Gap between bands 1 and 2 in the continuum model of graphene twisted by 1.5°, with a sublattice mass

Write wave vectors in the basis of two unit moiré reciprocal vectors, the second 60° anticlockwise of the first, so that G has integer entries and K = (1/3, 1/3). In one valley and in meV, layer 1 has 450 σ·p + 10 σz with p = k + G + K, and layer 2 has 450 σ·p − 30 σz with p = k + G − K. Tunnelling from 2 to 1 is T = Σ (70 + 110 σ·n) exp(iq·r), over q = (−1/3, −1/3), (2/3, −1/3), (−1/3, 2/3), where n is q's direction turned anticlockwise by 90°. Number the bands in order as …, −1, 1, …, continuing from the bare cones. Bound Δ = min E₂(k) − max E₁(k).

Bounds, including those on ‖W‖ and |k| below, are rounded outwards (lower ones down, upper ones up). Percentages and bounds on Δ come from the printed numbers.

T is 70 times one sum of three phases on its diagonal, and 110 times two others off it, and the three sums' squared sizes add up to 9. So W, which is all of H but the kinetic term, has ‖W‖ ≤ 3√(70² + 110²) + 30 ≤ 422.

H has no lowest level, so a truncated matrix A gives no bound by itself. In the window |E| < 230, and for |k| ≤ 0.578, an omitted wave keeps a margin d = 450(|G ± K| − 0.578) − 422 − 230. If every d is positive, the omitted block of H − E has an inverse between ±1/d, even while W is being switched on. So by the Schur complement, with N states kept, bands 1 and 2 lie between levels N/2 + 1 and N/2 + 2 of A − R and the same levels of A + R, where R = Σ W|p⟩⟨p|W/d over the omitted states. A bound counts only if it falls inside the window. Where a coarse search puts the edges:

states | least d | E₁ at Γ, in A | certified | E₂ at (1/12, −1/12), in A | certified
24 | 450(√(7/3) − 0.578) − 652 ≈ −225 | 59.44 | no bound | 110.05 | no bound
48 | 450(√(13/3) − 0.578) − 652 ≈ 25 | 58.77 | [−53, 70] | 109.08 | [−42, 117]
108 | 450(√(25/3) − 0.578) − 652 ≈ 387 | 58.771 | [58.770, 58.772] | 109.044 | [109.043, 109.046]

In A, E₁ is too high with 24 states, and E₂ is too high with 24 or 48 states. Threefold rotations leave 1/3 of the zone, a polygon with corners Γ = (0, 0), M′ = (1/2, −1/2), M = (0, 1/2), K′ = (2/3, −1/3) and K = (1/3, 1/3).

k | bare cones | E₁ | E₂
Γ | 260, 260 | [58.7, 58.8] | [115.5, 115.6]
M′ | 130, 130 | [23.3, 23.4] | [174.8, 174.9]
K | 0, 260 | [12.7, 12.8] | [191.4, 191.6]
K′ | 0, 260 | [0.4, 0.5] | [192.3, 192.5]

A is affine in k. On a triangle, the top Ritz value of A + R in the centre's states up to band 1 is convex, and so greatest at a corner. Six triangles give E₁ ≤ 87.6:

corners | top Ritz value there
Γ, M, (1/6, 1/6) | 82.0, 45.0, 36.8
Γ, (1/3, −1/6), K | 87.6, 41.3, 51.4
Γ, M′, (1/3, −1/6) | 82.3, 45.2, 34.9
(1/6, 1/6), M, K | 37.5, 39.3, 20.8
(1/3, −1/6), M′, K′ | 35.6, 39.0, 8.9
(1/3, −1/6), K′, K | 35.6, 28.4, 61.5

For E₂, add to A − R a large multiple of the projector on the centre's states up to band 1. By its rank, the least eigenvalue is still at most the level that bounds E₂. That is concave, and so least at a corner. Six triangles give E₂ ≥ 73.4:

corners | least eigenvalue there
Γ, M, (1/6, 1/6) | 73.4, 140.4, 131.3
Γ, (1/3, −1/6), K | 75.0, 123.4, 152.7
Γ, M′, (1/3, −1/6) | 73.4, 140.4, 132.2
(1/6, 1/6), M, K | 128.2, 156.2, 185.6
(1/3, −1/6), M′, K′ | 128.9, 156.4, 186.6
(1/3, −1/6), K′, K | 133.6, 166.3, 140.1

Conversely, E₁ ≥ 58.770 at Γ and E₂ ≤ 108.105 at (1/8, −1/8), found by the bisection below, so Δ ≤ 49.335. The slack is the distance to that, as a share of its size. Now bisect the worst cell repeatedly, each half keeping its parent's bound if that is better.

triangles | max E₁ ≤ | min E₂ ≥ | Δ ≥ | slack | time
6 + 6 | 87.6 | 73.4 | −14.2 | 129% | 0.2 s
24 + 24 | 60.9 | 105.9 | 45.0 | 8.8% | 0.95 s
100 + 100 | 58.772 | 108.091 | 49.319 | 0.032% | 4.1 s

So 49.319 ≤ Δ ≤ 49.335 meV. Discarding the cells whose bounds rule them out puts the maximum within 0.0046 of Γ and the minimum within 0.037 of (1/8, −1/8), up to symmetry, so the gap is indirect.